Extended Bose–Hubbard model on the square-kagome lattice at filling 1

Each site of the infinite square-kagome lattice (a square array of squares of A sites, whose facing sides form triangles with a shared tip B) holds any number of bosons, n = b†b. An A site (2/3 of all) has 2 square bonds and 2 tip bonds, and a B site has 4 tip bonds.
H = −Σ_square K_ij − ½ Σ_tip K_ij + (1/3) Σ_square n_i n_j + (1/6) Σ_tip n_i n_j + Σ u_i, with K_ij = b_i†b_j + h.c. and u = 2n(n − 1).
Bound e, the lowest energy per site at mean density ⟨n⟩ = 1.

Bounds and percentage ranges are rounded outwards (lower ends down, upper ends up). Gaps and other percentages come from the printed numbers.

Anderson's bound writes H as a sum of overlapping cluster Hamiltonians h, each at least its lowest level. A chemical potential handles the density: replacing u by v = u − 1.7n shifts e by −1.7. Each h conserves N = Σ n, so small N can be diagonalized (levels at or near the minimum are rounded down, to certified floors). For the tail of large N, h is bounded by a sum of one-site floors, since ±K_ij ≤ n_i + n_j, and n_i n_j ≥ 0.
A square bond has h = −K₁₂ + (1/3)n₁n₂ + (1/3)(v₁ + v₂). On |1, 1⟩, |2, 0⟩ (symmetrized) it is [−0.8, −2; −2, 0.2]. For N = 0…5 the lowest levels are 0, −1.567, −2.3616, −2.346, −1.514, 0.139. For whole n the floor is (2/3)n² − (67/30)n ≥ 2n − 6.7 on each end, so h ≥ 2N − 13.4, which is at least −1.4 from N = 6 on.
A tip bond, from A to B, has h = −½K₁₂ + (1/6)n₁n₂ + (1/6)v₁ + ¼v₂. On |0, 2⟩, |1, 1⟩, |2, 0⟩ it is [0.15, −½√2, 0; −½√2, −13/24, −½√2; 0, −½√2, 0.1]. For N = 0…4 the lowest levels are 0, −0.859, −1.2626, −1.193, −0.652. For whole n the floor is (1/3)n² − (67/60)n ≥ 0.6n − 2.15 on A and 0.5n² − 1.425n ≥ 0.6n − 2.05 on B, so h ≥ 0.6N − 4.2, which is at least −1.2 from N = 5 on.
So e ≥ 1.7 + 2/3 × (−2.3616) + 4/3 × (−1.2626) ≥ −1.558.

For the star of bonds around an A site, let h be 0.67u − 0.75n at the centre, plus the mean of 0.25u + 0.01n − K + (1/3)n n_centre over its 2 square neighbours, plus the mean of 0.28u − 0.165n − 0.65K + (19/75)n n_centre over its 2 tip neighbours. For N = 0…8 the lowest levels are 0, −1.305, −1.839, −2.148, −2.2956, −2.2958, −2.144, −1.843, −1.398, and none is below −0.813 from there to N = 12. For whole n the floor is 1.34n² − 3.74n ≥ 0.9n − 3.92 on the centre, 0.25n² − 0.745n ≥ 0.9n − 2.685 on each of 2 tips and 0.28n² − 0.6875n ≥ 0.9n − 2.2425 on each of 2 tips, so h ≥ 0.9N − 13.775, which is at least −2.075 from N = 13 on.
For the star of bonds around a B site, let h be 0.44u − 0.47n at the centre, plus the mean of 0.16u − 0.12n − 0.7K + 0.16n n_centre over its 4 tip neighbours. For N = 0…9 the lowest levels are 0, −0.663, −0.888, −1.038, −1.135, −1.184, −1.1859, −1.142, −1.054, −0.922, and none is below −0.747 from there to N = 14. For whole n the floor is 0.88n² − 2.05n ≥ 0.273n − 1.443 on the centre and 0.08n² − 0.285n ≥ 0.273n − 0.954 on each of 4 tips, so h ≥ 0.273N − 5.259, which is at least −1.164 from N = 15 on.
The stars add up to H with u replaced by u − 0.8n, so e ≥ 0.8 + 2/3 × (−2.2958) + 1/3 × (−1.1859) ≥ −1.126.

Trial states bound e from above. The best Gutzwiller product of one-site states that was found has probabilities P(0), P(1), … ≈ 0.224, 0.548, 0.205, 0.022, 0.001, <0.001, … with |⟨b⟩| = 0.95 on A, and 0.234, 0.599, 0.157, 0.010, <0.001, … with |⟨b⟩| = 0.88 on B. From its unrounded amplitudes, on-site energy 0.98947, neighbours' interaction 0.45041 and hopping −2.31785 give e ≤ −0.877. Products of clusters of 2 and 1 sites, holding 1/2 of the square bonds, give −0.903. Those of 3 sites, holding 1/2 of the square bonds and 1/2 of the tip bonds, give −0.923. Those of 4 and 1 sites, holding all the square bonds, give −0.935.

In the table, a cluster's bonds first have equal weights within a class, each with its share of its ends. Then each u, n, K_ij and n_i n_j gets its own weight. The chemical potential is optimized for every entry. Sectors up to the listed N (lower for a row's smaller clusters) are certified one by one, on symmetric states, which hold the lowest level by Perron–Frobenius. A star's rim is the bonds among its tips. Gaps from the reweighted bounds to −0.935 are relative to T = 2.33, the size of the hopping energy in the cluster product.
clusters | sites | N ≤ | states in the largest sector | e ≥ (equal) | e ≥ (reweighted) | gap | seconds
bonds | 2, 2 | 24 | 25 | −1.558 | −1.556 | 27% | 0.1
triangles | 3 | 10 | 36 | −1.314 | −1.314 | 16% | 0.04
4-rings + tip bonds | 4, 2 | 12 | 72 | −1.391 | −1.375 | 19% | 0.1
stars | 5, 5 | 15 | 1200 | −1.144 | −1.126 | 8.2% | 0.7
stars with their rims | 5, 5 | 15 | 1956 | −1.171 | −1.126 | 8.2% | 0.9

Once averaged over the lattice's symmetries, a state has the same ⟨n⟩, ⟨u⟩ and ⟨K⟩ throughout each class, and reweighting exploits that. The optimum of the equally weighted stars with their rims has these uncertified averages:
part | averages | its best share of the class's u or K
α: 1 A site of degree 4 | ⟨n⟩ = 1.06, ⟨u⟩ = 1.13 | 0.66
β: 2 A sites of degree 2 | ⟨n⟩ = 1.03, ⟨u⟩ = 0.97 | 0.25
γ: 2 B sites of degree 2 | ⟨n⟩ = 0.94, ⟨u⟩ = 0.61 | 0.56
2 square bonds α–β | ⟨K⟩ = 1.92 | 0.99
2 tip bonds α–γ | ⟨K⟩ = 1.73 | 0.66
2 tip bonds β–γ | ⟨K⟩ = 1.77 | <0.01
δ: 1 B site of degree 4 | ⟨n⟩ = 0.94, ⟨u⟩ = 0.67 | 0.44
ε: 4 A sites of degree 2 | ⟨n⟩ = 1.02, ⟨u⟩ = 0.91 | 0.09
4 tip bonds δ–ε | ⟨K⟩ = 1.66 | 0.34
2 square bonds ε–ε | ⟨K⟩ = 1.93 | 0.01
After reweighting, ⟨u⟩ = 1.01 on A sites, ⟨u⟩ = 0.66 on B sites, ⟨K⟩ = 1.90 on square bonds and ⟨K⟩ = 1.72 to 1.73 on tip bonds. Leaving the weights of n, of u or of the bonds unoptimized gives −1.131, −1.155 or −1.165. With all weights free, also making equivalent sites agree on every P(n) up to n = 4 adds nothing visible. Thus −1.126 ≤ e ≤ −0.935, and the Gutzwiller bound is too high by 2.4% to 11% of T.

With the hopping scaled by s, using reweighted stars with their rims:
s | e ≥ | Gutzwiller e ≤ | its largest |⟨b⟩|
1/4 | 0.346 | 0.445 | 0
1/2 | −0.017 | 0.169 | 0.82
3/4 | −0.540 | −0.319 | 0.91
5/4 | −1.741 | −1.471 | 0.97
3/2 | −2.374 | −2.087 | 0.99
2 | −3.670 (limited by the tail) | −3.355 | 1.01
As e is concave in s, the true hopping energy at s = 1 is at least (−3.67 + 0.935)/1 = −2.735 and at most (−0.935 + 0.017)/0.5 = −1.836.